A particle in a polyomino of 13 squares

· A · · · ·
· B · · · ·
· C · D · ·
· E F G · ·
H I J K L M

A to M are unit squares. Bound the lowest eigenvalue λ of the continuum −∇² in the lettered region, with ψ = 0 on its walls. Then bound the probabilities of some well-occupied squares.

Bounds, including those on probabilities, are rounded outwards (lower ones down, upper ones up). Gaps and the probabilities' ranges come from the printed bounds.

Enlarging the region lowers λ, so the enclosing 6×5 box gives λ ≥ π²(1/36 + 1/25) ≥ 0.6689. Rounding it into a disc of the same area 13 also lowers it (Faber–Krahn), so λ ≥ 2.4048²π/13 ≥ 1.397. Along a wall-to-wall chord of length ℓ, the kinetic energy is at least π²/ℓ² per unit probability. Summed over the axis-parallel chords through a point, 1/ℓ² is 1/36 + 1/25 = 61/900 in I; 1/36 + 1/9 = 5/36 in K; 1/25 + 1/9 = 34/225 in E; 1/9 + 1/9 = 2/9 in G; 1/36 + 1/4 = 5/18 in J; 1/9 + 1/4 = 13/36 in F; and no less in A, B, C, D, H, L and M. So λ ≥ 61π²/900 ≥ 0.6689.

The inscribed 3×2 rectangle EFGIJK gives λ ≤ 13π²/36 ≤ 3.565. A better trial state mixes the normalized ground states of four rectangles, each extended by zero: u₁ on EFGIJK (3×2, level 3.565), u₂ on HIJKLM (6×1, level 10.15), u₃ on ABCEI (1×5, level 10.27) and u₄ on DGK (1×3, level 10.97). Where they overlap, (∫uᵢuⱼ, ∫∇uᵢ·∇uⱼ) is (0.492, 1.35) for u₁u₂; (0.163, 0.244) for u₁u₃; (0.290, 0.637) for u₁u₄; (0.0636, 0.0426) for u₂u₃; (0.178, 0.245) for u₂u₄. These are rounded to the safe side, and ψ = 50u₁ + 3u₂ + 3u₃ + 3u₄ has ∫ψ² ≥ 2814.8488 and ∫|∇ψ|² ≤ 9869.4868, so λ ≤ 3.507.

Hersch's method gives each shared edge its own number p, and adds p∫ψ² over that edge to the energy on one side and −p∫ψ² on the other, which changes nothing in total. Each square then separates into intervals with these Robin coefficients at their ends (∞ at walls), and λ is at least the lowest square's level. The table gives each interval's two coefficients and its ground state, with rounded constants and coordinates measured within the square, and adds up the exact levels, each rounded down.

square | x ends: ground state | y ends: ground state | level ≥
A | (∞, ∞): sin(πx) | (−2.62, ∞): sinh(2.59(1−y)) | 9.86 − 6.72 = 3.14
B | (∞, ∞): sin(πx) | (−2.59, 2.62): sinh(2.59(1−y) + 2.6) | 9.86 − 6.71 = 3.15
C | (∞, ∞): sin(πx) | (−2.59, 2.59): exp(−2.59y) | 9.86 − 6.71 = 3.15
D | (∞, ∞): sin(πx) | (−2.62, ∞): sinh(2.59(1−y)) | 9.86 − 6.72 = 3.14
E | (∞, −0.2): sin(1.43x) | (−0.15, 2.59): sin(1.04(1−y) + 0.38) | 2.05 + 1.09 = 3.14
F | (0.2, 0.2): cos(0.622x − 0.31) | (0.15, ∞): sin(1.66(1−y)) | 0.38 + 2.75 = 3.13
G | (−0.2, ∞): sin(1.43(1−x)) | (−0.15, 2.62): sin(1.05(1−y) + 0.38) | 2.05 + 1.09 = 3.14
H | (∞, −2.62): sinh(2.59x) | (∞, ∞): sin(πy) | −6.72 + 9.86 = 3.14
I | (2.62, −0.54): sin(0.623x + 0.23) | (∞, 0.15): sin(1.66y) | 0.38 + 2.75 = 3.13
J | (0.54, 0.54): cos(0.995x − 0.50) | (∞, −0.15): sin(1.47y) | 0.98 + 2.15 = 3.13
K | (−0.54, 2.59): sin(0.619(1−x) + 0.23) | (∞, 0.15): sin(1.66y) | 0.38 + 2.75 = 3.13
L | (−2.59, 2.62): sinh(2.59(1−x) + 2.6) | (∞, ∞): sin(πy) | −6.71 + 9.86 = 3.15
M | (−2.62, ∞): sinh(2.59(1−x)) | (∞, ∞): sin(πy) | −6.72 + 9.86 = 3.14

Hence λ ≥ 3.13, set by F, I, J and K. Subdividing tightens this. Each row below uses the optimal p on its grid for the lower bound, and Rayleigh–Ritz with piecewise biquadratic functions for the upper one. Graded parts grow as 1:3:5:… from both ends.

parts per side | numbers p | functions | lower | upper | gap/upper | time
1 | 14 | 29 | 3.14 | 3.35 | 6.3% | 6 ms
2 equal | 80 | 161 | 3.19 | 3.31 | 3.6% | 20 ms
4 equal | 368 | 737 | 3.243 | 3.296 | 1.6% | 40 ms
8 equal | 1568 | 3137 | 3.268 | 3.292 | 0.73% | 0.1 s
8 graded | 1568 | 3137 | 3.279 | 3.290 | 0.33% | 0.1 s
16 graded | 6464 | 12929 | 3.2863 | 3.2896 | 0.10% | 0.8 s

The certificate's 3.13 closes 92% of the gap between Faber–Krahn's 1.397 and the upper bound 3.2896.

Add a potential ±v where the ground state has probability P. As a trial state it gives λ(±v) ≤ λ ± vP, so with λ ≤ 3.2896, Hersch's lower bounds on λ(+v) and λ(−v) confine P.

place | v | λ(+v) ≥ | λ(−v) ≥ | proved range of P | best trial state
F | 0.5 | 3.4220 | 3.1382 | 26.4% to 30.3% | 28.4%
J | 0.5 | 3.4139 | 3.1461 | 24.8% to 28.7% | 26.8%
E | 0.5 | 3.3377 | 3.2235 | 9.6% to 13.3% | 11.4%
G | 0.5 | 3.3377 | 3.2236 | 9.6% to 13.2% | 11.3%